Lower bounds from smaller clusters, for charges (+3, +1, −1, −1, −2) of masses (2, 1.5, 1, 1, 1)

Five point charges move in continuous three-dimensional space, with H = Σ pᵢ²/2mᵢ + Σᵢ<ⱼ qᵢqⱼ/rᵢⱼ and ħ = 1. Particles 1 to 5 have charges +3, +1, −1, −1, −2 and masses 2, 1.5, 1, 1, 1. E is the bottom of the spectrum, at zero total momentum, with identical particles symmetric in space. Labels such as 13 name groups of particles. Bound E by splitting H.

Bounds are rounded outwards (lower ones down, upper ones up). Gaps, and percentages of them, come from the printed numbers.

If H is split into pieces, E is at least the sum of their ground energies. An attraction −g/r with kinetic energy νk²/2, where the momentum k is conjugate to the separation, has the ground energy −g²/(2ν). An isolated pair has ν = 1/mᵢ + 1/mⱼ:
attracting pairs | g | ν | energy alone
13, 14 | 3 | 1.5 | −3
15 | 6 | 1.5 | −12
23, 24 | 1 | 5/3 | −0.3
25 | 2 | 5/3 | −1.2

Drop the repulsions (12, 34, 35, 45) and divide each particle's kinetic energy equally among its attractions. Rounded down, the pairs get ν₁₃ = ν₁₄ = ν₁₅ = 2/3; ν₂₃ = ν₂₄ = ν₂₅ = 13/18, so E ≥ −½[2 × 9/(2/3) + 36/(2/3) + 2 × 1/(13/18) + 4/(13/18)] ≥ −44.654. Better, particle 1 gives all to 15; 2 gives 0.1 to 23, 0.1 to 24 and 0.8 to 25; 3 gives 0.8 to 13 and 0.2 to 23; 4 gives 0.8 to 14 and 0.2 to 24; 5 gives all to 15. Then ν₁₃ = ν₁₄ = 0.8; ν₁₅ = 1.5; ν₂₃ = ν₂₄ = 4/15; ν₂₅ = 8/15, and E ≥ −½[2 × 9/0.8 + 36/1.5 + 2 × 1/(4/15) + 4/(8/15)] = −30.750.

At zero total momentum p₁ can be eliminated, and any combination Σcₙpₙ with cⱼ − cᵢ = 1 (and c₁ = 0) is conjugate to the separation of i and j. A semidefinite program picks
k₁₃ = 0.253p₂ + p₃ + 0.166p₄ + 0.096p₅, ν₁₃ = 1.215
k₁₄ = 0.253p₂ + 0.166p₃ + p₄ + 0.096p₅, ν₁₄ = 1.215
k₁₅ = 0.389p₂ + 0.273p₃ + 0.273p₄ + p₅, ν₁₅ = 1.442
k₂₃ = −0.502p₂ + 0.498p₃ − 0.058p₄ − 0.027p₅, ν₂₃ = 0.496
k₂₄ = −0.502p₂ − 0.058p₃ + 0.498p₄ − 0.027p₅, ν₂₄ = 0.496
k₂₅ = −0.802p₂ − 0.145p₃ − 0.145p₄ + 0.198p₅, ν₂₅ = 0.843
To three decimals, Σνk² is 1.166p₂² + 1.498p₃² + 1.498p₄² + 1.498p₅² + p₂·p₃ + p₂·p₄ + 0.999p₂·p₅ + p₃·p₄ + 0.999p₃·p₅ + 0.999p₄·p₅, and twice the kinetic energy is 1.167p₂² + 1.5p₃² + 1.5p₄² + 1.5p₅² + p₂·p₃ + p₂·p₄ + p₂·p₅ + p₃·p₄ + p₃·p₅ + p₄·p₅. Unrounded, the latter minus the former is positive semidefinite. So E ≥ −½[2 × 9/1.215 + 36/1.442 + 2 × 1/0.496 + 4/0.843] ≥ −24.279.

A triple can also keep part of a repulsion. Each takes a positive part of the kinetic form, which fixes its three ν (rounded here, with their shares of the isolated values; the rest of each is spent in triples that lack that pair). Its energy is at least inf (hφ)/φ for its Hamiltonian h and any φ > 0 (Barta). Here log φ is a polynomial of 255 terms in compactified distances, and Bernstein expansions verify the infimum. With optimized shares:
134: potential −0.45/r₁₃ − 0.45/r₁₄ + 0.51/r₃₄, with ν₁₃ = 0.3285 (22%), ν₁₄ = 0.3285 (22%), ν₃₄ = 0.0805 (4.0%). Its pair 13 alone would have −0.3082, and the triple is above −0.3115.
135 (and likewise 145): potential −2.16/r₁₃ − 2.01/r₁₅ + 2/r₃₅, with ν₁₃ = 0.7431 (50%), ν₁₅ = 0.4986 (33%), ν₃₅ = 0.5710 (29%). Its pair 15 alone would have −4.051, and the triple is above −4.1333.
234: potential −0.44/r₂₃ − 0.44/r₂₄ + 0.49/r₃₄, with ν₂₃ = 0.5318 (32%), ν₂₄ = 0.5318 (32%), ν₃₄ = 0.0118 (0.59%). Its pair 23 alone would have −0.1820, and the triple is above −0.1945.
123 (and likewise 124): potential −0.39/r₁₃ − 0.56/r₂₃ + 0.48/r₁₂, with ν₁₃ = 0.3743 (25%), ν₂₃ = 0.6469 (39%), ν₁₂ = 0.0596 (5.1%). Its pair 23 alone would have −0.2424, and the triple is above −0.2526.
125: potential −1.98/r₁₅ − 2/r₂₅ + 2.04/r₁₂, with ν₁₅ = 0.5027 (34%), ν₂₅ = 0.7186 (43%), ν₁₂ = 0.1009 (8.6%). Its pair 15 alone would have −3.899, and the triple is above −3.9147.
No attraction goes to 235 or 245. So E ≥ −0.3115 − 2 × 4.1333 − 0.1945 − 2 × 0.2526 − 3.9147 ≥ −13.193.

From above, 300 correlated Gaussians give E ≤ −12.799, in ball arithmetic. Relative to that energy:
pieces | E ≥ | gap | seconds
pairs, equal shares | −44.654 | 249% | –
pairs, tuned shares | −30.750 | 140% | –
pairs, mixed momenta | −24.279 | 90% | 0.05
triples | −13.193 | 3.1% | 120
Thus −13.193 ≤ E ≤ −12.799, from the row for triples. Triples close 97% of the gap that pairs leave.

The rest is uncertified. The triples' own trial energies add up to −13.136, so up to about 14% of their gap comes from bounding them, and the rest from the splitting. With the repulsions dropped, the best triples would give about −23.8. In the Gaussian state the repulsion is 1.11 (12), 0.369 (34) and 2.61 (35, 45), or 36% of the pairs' gap of 11.480. Each triple's mean in that state exceeds its bound. The last column is the loss, relative to |E|, of the best splitting without that triple and its copies.
triple | mean | excess, over all copies | loss without it
134 | −0.2611 | 0.0504 | 1.3%
135 (×2) | −4.0608 | 0.1450 | 35%
234 | −0.1369 | 0.0576 | 1.1%
123 (×2) | −0.2109 | 0.0834 | 3.6%
125 | −3.8583 | 0.0564 | 15%

The relaxations' optimal ⟨1/r⟩, beside the Gaussian state's:
pairs | coupling | pairs' optimum | triples' optimum | Gaussians
12 | +3 | dropped | 0.40 | 0.370
13, 14 | −3 | 2.47 | 0.87 | 0.705
15 | −6 | 4.16 | 3.9 | 3.96
23, 24 | −1 | 2.02 | 0.63 | 0.489
25 | −2 | 2.37 | 0.47 | 0.372
34 | +1 | dropped | 0.33 | 0.369
35, 45 | +2 | dropped | 0.71 | 0.653